One electron on the bare nuclei of C₃H₇FO (SMILES OCCCF)

The 12 nuclei of C₃H₇FO are fixed by this idealized Z-matrix, in bohr and degrees:
O1
C2 O1 2.7
C3 C2 2.85 O1 110
C4 C3 2.85 C2 112 O1 60
F5 C4 2.55 C3 108 C2 175
H6 O1 1.85 C2 107 C3 175
H7 C2 2.05 O1 109 H6 55
H8 C2 2.05 O1 109 H6 −65
H9 C3 2.05 C2 110 O1 −60
H10 C3 2.05 C2 110 O1 180
H11 C4 2.05 C3 112 C2 55
H12 C4 2.05 C3 112 C2 −65
One nonrelativistic electron in ℝ³ has H = −½Δ − Σ Zᵢ/rᵢ in atomic units. We enclose the deepest levels of this ion, C₃H₇FO⁴¹⁺.

Bounds are rounded outwards (lower ones down, upper ones up). Percentages come from the printed numbers.

Near a nucleus Z, the other 11 attract by Φ + U₁ + U₂ + …, where the multipole Uₗ has the angular mean square (Mₗrˡ)²/(2l+1), so M₁ is the field. Its 1s level should be near e = −Z²/2 − Φ. Distances are shown rounded, but all sums use them unrounded.
O1: Φ = 6/2.7 + 6/4.55 + 6/5.49 + 9/7.85 + 1/1.85 + 2×1/3.89 + 1/5.03 + 1/6.32 + 1/6.11 + 1/5.01 ≈ 7.556, so e ≈ −39.556. The fields, 0.82 from C2, 0.29 from H6, 0.29 from C3, 0.20 from C4 and 7 more, combine to M₁ = 1.35; M₂ = 0.379 and M₃ = 0.162.
C2: Φ = 8/2.7 + 6/2.85 + 6/4.73 + 9/6.91 + 1/3.69 + 2×1/2.05 + 2×1/4.04 + 1/5.18 + 1/5.32 ≈ 9.763, so e ≈ −27.763. The fields, 1.1 from O1, 0.74 from C3, 0.27 from C4, 0.24 from H7 and 7 more, combine to M₁ = 1.22; M₂ = 0.300 and M₃ = 0.276.
C3: Φ = 8/4.55 + 2×6/2.85 + 9/4.37 + 1/6.12 + 2×1/4.03 + 2×1/2.05 + 2×1/4.09 ≈ 10.153, so e ≈ −28.153. The fields, 0.74 from C2, 0.74 from C4, 0.47 from F5, 0.39 from O1 and 7 more, combine to M₁ = 1.01; M₂ = 0.308 and M₃ = 0.230.
C4: Φ = 8/5.49 + 6/4.73 + 6/2.85 + 9/2.55 + 1/7.20 + 1/6.49 + 1/5.17 + 2×1/3.99 + 2×1/2.05 ≈ 10.325, so e ≈ −28.325. The fields, 1.4 from F5, 0.74 from C3, 0.27 from C2, 0.27 from O1 and 7 more, combine to M₁ = 0.991; M₂ = 0.473 and M₃ = 0.323.
F5: Φ = 8/7.85 + 6/6.91 + 6/4.37 + 6/2.55 + 1/9.63 + 1/8.39 + 1/7.43 + 1/4.87 + 1/4.72 + 2×1/3.76 ≈ 6.919, so e ≈ −47.419. The fields, 0.92 from C4, 0.31 from C3, 0.13 from O1, 0.13 from C2 and 7 more, combine to M₁ = 1.65; M₂ = 0.453 and M₃ = 0.148.

Cutting space into disjoint balls and their exterior, with Neumann conditions, lowers every level. For a nucleus alone in a ball of radius d, the slopes of hydrogen's regular s and p solutions at Zd give floors, in units of Z²: F (d = 1.2) has its first two levels above −0.501×81 and −0.136×81; O (d = 1) has its first two levels above −0.501×64 and −0.159×64; C (d = 0.9) has its first two levels above −0.504×36 and −0.183×36; H (d = 0.6) has no level under −2.557. In C4's ball the others attract by at most Σ Z/(distance − 0.9) ≈ 8/4.59 + 6/3.83 + 6/1.95 + 9/1.65 + 1/6.30 + 1/5.59 + 1/4.27 + 2×1/3.09 + 2×1/1.15, which rounds up to 14.9. The exterior's potential is harmonic, so it is lowest on some ball's surface. For each ball, here are that attraction, the floors under its first two levels, and the floor under the potential on its surface.
ball | others | first | second | surface
O1 | 10.7 | −42.8 | −20.9 | −18.7
C2 | 13.8 | −32.0 | −20.4 | −20.5
C3 | 14.2 | −32.4 | −20.8 | −20.9
C4 | 14.9 | −33.1 | −21.5 | −21.6
F5 | 10.4 | −51.0 | −21.5 | −17.9
H12 (the worst H) | 13.2 | −15.8 | – | −14.9
So at most 5 levels lie under ρ = −21.6, set by C4's surface, and the ground energy is at least −51, against −882 for the united atom.

With that count, Temple's lower bound lies about σ²/(−21.6 − e) under the energy of a trial function with variance σ². A plain 1s has σ² ≈ M₁²/Z² + 9M₂²/2Z⁴ + 45M₃²/Z⁶. The factor 1 + Σ Uₗ(1/(lZ²) + r/((l+1)Z)), over l ≤ L, cancels those multipoles and gains about 9M₁²/4Z⁴ + 15M₂²/2Z⁶ + 525M₃²/8Z⁸.
O1: σ² ≈ 1.35²/64 + 0.379²/910 + 0.162²/5825 ≈ 0.029, and with every remainder bounded it is at most 0.029, costing 0.029/18.0 = 0.0016. Polarizing gains 0.0010 + 4.1×10⁻⁶ + 1.0×10⁻⁷, and leaves σ² ≤ 0.00022, 1.5×10⁻⁵, 8.6×10⁻⁶ for L = 1, 2, 3.
C2: σ² ≈ 1.22²/36 + 0.300²/288 + 0.276²/1037 ≈ 0.042, and with every remainder bounded it is at most 0.042, costing 0.042/6.16 = 0.0068. Polarizing gains 0.0026 + 1.4×10⁻⁵ + 3.0×10⁻⁶, and leaves σ² ≤ 0.00051, 0.00017, 7.2×10⁻⁵ for L = 1, 2, 3.
C3: σ² ≈ 1.01²/36 + 0.308²/288 + 0.230²/1037 ≈ 0.029, and with every remainder bounded it is at most 0.029, costing 0.029/6.55 = 0.0044. Polarizing gains 0.0018 + 1.5×10⁻⁵ + 2.1×10⁻⁶, and leaves σ² ≤ 0.00044, 0.00011, 3.8×10⁻⁵ for L = 1, 2, 3.
C4: σ² ≈ 0.991²/36 + 0.473²/288 + 0.323²/1037 ≈ 0.028, and with every remainder bounded it is at most 0.029, costing 0.029/6.73 = 0.0043. Polarizing gains 0.0017 + 3.6×10⁻⁵ + 4.1×10⁻⁶, and leaves σ² ≤ 0.00099, 0.00019, 4.9×10⁻⁵ for L = 1, 2, 3.
F5: σ² ≈ 1.65²/81 + 0.453²/1458 + 0.148²/11810 ≈ 0.034, and with every remainder bounded it is at most 0.034, costing 0.034/25.8 = 0.0013. Polarizing gains 0.00093 + 2.9×10⁻⁶ + 3.3×10⁻⁸, and leaves σ² ≤ 0.00019, 9.2×10⁻⁶, 6.7×10⁻⁶ for L = 1, 2, 3.

Lehmann's method treats the 5 functions together: if (H−λ)(H−ρ) is negative on the span of m of them, m levels lie between λ and ρ. Terms between sites are bounded by Cauchy–Schwarz. This and Ritz's upper bounds take 0.6 s of interval arithmetic. The table has each level's enclosure without polarization, its widths before rounding as L grows, and the best enclosure.
level | near | L=0 | widths at L=1, 2, 3 | best | width/Φ
1 | F5 | [−47.4207, −47.4193] | 7×10⁻⁶, 3×10⁻⁷, 2×10⁻⁷ | [−47.4202743, −47.4202740] | 4×10⁻⁶%
2 | O1 | [−39.5579, −39.5562] | 1×10⁻⁵, 7×10⁻⁷, 4×10⁻⁷ | [−39.5572971, −39.5572966] | 7×10⁻⁶%
3 | C4 | [−28.3289, −28.3245] | 0.0001, 3×10⁻⁵, 9×10⁻⁶ | [−28.326328, −28.326318] | 0.0001%
4 | C3 | [−28.1577, −28.1532] | 7×10⁻⁵, 2×10⁻⁵, 7×10⁻⁶ | [−28.155043, −28.155035] | 8×10⁻⁵%
5 | C2 | [−27.7695, −27.7626] | 8×10⁻⁵, 3×10⁻⁵, 1×10⁻⁵ | [−27.76529, −27.76527] | 0.0002%

The C levels spread over at least 0.561, from C4 up to C2. To more digits C2's e is in [−27.7626815, −27.7626814], so level 5 lies between 0.00258 and 0.00261 below it. The balls' −51 was 7.5% too low.